Bosons with three-body repulsion on the triangular tube at filling 2

Each site of the infinite triangular tube (three legs, joined by a triangle of rungs at every step) holds any number of bosons, n = b†b. A site has 2 leg bonds and 2 rung bonds.
H = −Σ_leg K_ij − Σ_rung K_ij + Σ u_i, with K_ij = b_i†b_j + h.c. and u = 4n(n − 1)(n − 2).
Bound e, the lowest energy per site at mean density ⟨n⟩ = 2.

Bounds and percentage ranges are rounded outwards (lower ends down, upper ends up). Gaps and other percentages come from the printed numbers.

Anderson's bound writes H as a sum of overlapping cluster Hamiltonians h, each at least its lowest level. A chemical potential handles the density: replacing u by v = u − 3n shifts e by −6. Each h conserves N = Σ n, so small N can be diagonalized (levels at or near the minimum are rounded down, to certified floors). For the tail of large N, h is bounded by a sum of one-site floors, since ±K_ij ≤ n_i + n_j.
A leg bond has h = −K₁₂ + ¼(v₁ + v₂). On |2, 2⟩, |3, 1⟩, |4, 0⟩ (symmetrized) it is [−3, −2√3, 0; −2√3, 3, −2; 0, −2, 21]. For N = 0…4 the lowest levels are 0, −1.75, −3.5, −4.609, −4.61. For whole n the floor is n³ − 3n² + 0.25n ≥ 5n − 14.25 on each end, so h ≥ 5N − 28.5, which is at least −3.5 from N = 5 on.
A rung bond has the same h as a leg bond.
So e ≥ 6 − 4.61 − 4.61 ≥ −3.220.

For the star of bonds around a site, let h be 0.66u − 6.73n at the centre, plus the mean of 0.17u − 0.9n − K over its 2 leg neighbours, plus the mean of 0.17u − 0.9n − K over its 2 rung neighbours. For N = 0…14 the lowest levels are 0, −6.885, −13.771, −14.775, −15.718, −16.575, −17.338, −17.993, −18.513, −18.843, −18.8654, −18.138, −16.886, −15.149, −12.827. For whole n the floor is 2.64n³ − 7.92n² − 3.45n ≥ 5n − 27.46 on the centre, 0.34n³ − 1.02n² − 0.27n ≥ 5n − 15.81 on each of 2 tips and 0.34n³ − 1.02n² − 0.27n ≥ 5n − 15.81 on each of 2 tips, so h ≥ 5N − 90.7, which is at least −15.7 from N = 15 on. The stars add up to H with u replaced by u − 8.53n, so e ≥ 17.06 − 18.8654 ≥ −1.806.

Trial states bound e from above. The best Gutzwiller product of one-site states that was found has probabilities P(0), P(1), … ≈ 0.003, 0.110, 0.773, 0.113, 0.001, <0.001, … with |⟨b⟩| = 0.96. From its unrounded amplitudes, on-site energy 2.8181 and hopping −3.7156 give e ≤ −0.897. Products of clusters of 2 sites, holding 1/2 of the leg bonds, give −0.973. Matrix-product states of bond dimension 2, 4, 8 and 12 give −1.150, −1.259, −1.333 and −1.355.

In the table, a cluster's bonds first have equal weights within a class, each with its share of its ends. Then each u, n and bond gets its own weight. The chemical potential is optimized for every entry. Sectors up to the listed N (lower for a row's smaller clusters) are certified one by one, on symmetric states, which hold the lowest level by Perron–Frobenius. A star's rim is the bonds among its tips. Gaps from the reweighted bounds to −1.355 are relative to T = 3.61, the size of the hopping energy in the matrix-product state.
clusters | sites | N ≤ | states in the largest sector | e ≥ (equal) | e ≥ (reweighted) | gap | seconds
bonds | 2, 2 | 24 | 13 | −3.220 | −3.220 | 52% | 0.1
triangles + leg bonds | 3, 2 | 9 | 12 | −2.816 | −2.816 | 40% | 0.06
4-rings | 4 | 12 | 119 | −2.164 | −2.164 | 22% | 0.06
stars | 5 | 14 | 960 | −1.889 | −1.806 | 12% | 0.4
stars with their rims | 5 | 14 | 960 | −1.946 | −1.806 | 12% | 0.5
sections 2 sites long | 6 | 17 | 2277 | −1.832 | −1.832 | 13% | 0.3

Once averaged over the lattice's symmetries, a state has the same ⟨n⟩, ⟨u⟩ and ⟨K⟩ throughout each class, and reweighting exploits that. The optimum of the equally weighted stars with their rims has these uncertified averages:
part | averages | its best share of the class's u or K
α: 1 site of degree 4 | ⟨n⟩ = 2.00, ⟨u⟩ = 2.56 | 0.66
β: 2 sites of degree 1 | ⟨n⟩ = 2.00, ⟨u⟩ = 1.63 | 0.17
γ: 2 sites of degree 2 | ⟨n⟩ = 2.00, ⟨u⟩ = 2.02 | 0.17
2 leg bonds α–β | ⟨K⟩ = 2.08 | 1.00
2 rung bonds α–γ | ⟨K⟩ = 1.90 | 0.99
1 rung bond γ–γ | ⟨K⟩ = 2.24 | 0.01
After reweighting, ⟨u⟩ = 2.31 on sites, ⟨K⟩ = 2.06 on leg bonds and ⟨K⟩ = 2.06 on rung bonds. Leaving the weights of n, of u or of the bonds unoptimized gives −1.867, −1.926 or −1.887. With all weights free, also making equivalent sites agree on every P(n) up to n = 5 gives −1.804. At the reweighted optimum (−1.806) the 5-site cluster has N = 10, and P(n) ≈ 0.002, 0.091, 0.813, 0.093, 0.001, <0.001, … on a site of degree 4, against 0.001, 0.089, 0.818, 0.091, 0.001, <0.001, … in the matrix-product state. Thus −1.804 ≤ e ≤ −1.355, and the Gutzwiller bound is too high by 12% to 26% of T.

With the hopping scaled by s, using reweighted stars with their rims:
s | e ≥ | Gutzwiller e ≤ | its largest |⟨b⟩|
1/4 | −0.074 | 0.000 | 0
1/2 | −0.351 | 0.000 | 0
3/4 | −0.920 | −0.157 | 0.70
5/4 | −2.946 | −1.947 | 1.07
3/2 | −4.258 | −3.169 | 1.13
2 | −7.184 | −5.916 | 1.20
As e is concave in s, the true hopping energy at s = 1 is at least (−4.258 + 1.355)/0.5 = −5.806 and at most (−1.355 + 0.351)/0.5 = −2.008.